A Delsarte–Yudin test of the axes through a regular simplex with 18 vertices as a ground state of 1/(r² + 2) on ℝP¹⁶

N = 18 undirected axes in ℝ¹⁷ act as classical particles. Two at an angle θ have the distance r = sin θ. The energy E sums 1/(r² + 2) over all 153 pairs, and E₀ is its minimum. The candidate is the axes through the vectors in ℝ¹⁸ with 1 entry 17 and 17 entries −1, normalized, in the hyperplane of zero sum.

Bounds are rounded outwards (lower ones down, upper ones up).

Each has squared length 306. Moving j of the positive entries, in C(1, j) C(17, j) ways, lowers the dot product by 324j, so the inner product of the unit vectors is 1 − (18/17)j. For axes these inner products are squared.

With t = cos²θ, a pair has f(t) = 1/(3 − t). The zonal polynomials of ℝP¹⁶ are P₁ = (17t − 1)/16, P₂ = (133t² − 38t + 1)/96, P₃ = (805t³ − 483t² + 63t − 1)/384, … Decimals are calculated from unrounded values, and then rounded.
t | partners n | f | P₁ | P₂ | P₃
1/289 | 17 | 289/866 | −1/17 | 757/83521 | −0.0020514
So E/N = ½ Σ n f = 4913/1732. The candidate's structure factors S_k = 1 + Σ n P_k are S₁ = 0, S₂ = 5670/4913, S₃ = 0.96513, so it's a 1-design. Any configuration's S_k are sums of squares, and for h = Σ c_k P_k,
2E/N = 18c₀ − h(1) + Σ n (f − h) + Σ_(k≥1) c_k S_k.
A bound needs h ≤ f and c₁, c₂, … ≥ 0.

Equality needs h to touch f at the candidate's value of t, tangentially. That takes degree 1, which the design's strength covers. At t = 1/289, f = 289/866 and f′ = 83521/749956, so the tangent is h = 127449/374978 + (19652/187489) P₁. The slack f − h = (83521/749956)(t − 1/289)²/(3 − t) is nonnegative on [0, 1).

Hence E₀/N ≥ (18c₀ − h(1))/2 = (18 × 127449/374978 − 166753/374978)/2. Both slack sums vanish exactly on the candidate, so it is a ground state, and 2.8366050 ≤ E₀/N ≤ 2.8366051. Newton's products have no negative coefficient on P₁, P₂, …, so the proof works for every f with nonnegative derivatives: the candidate is universally optimal in Cohn and Kumar's sense.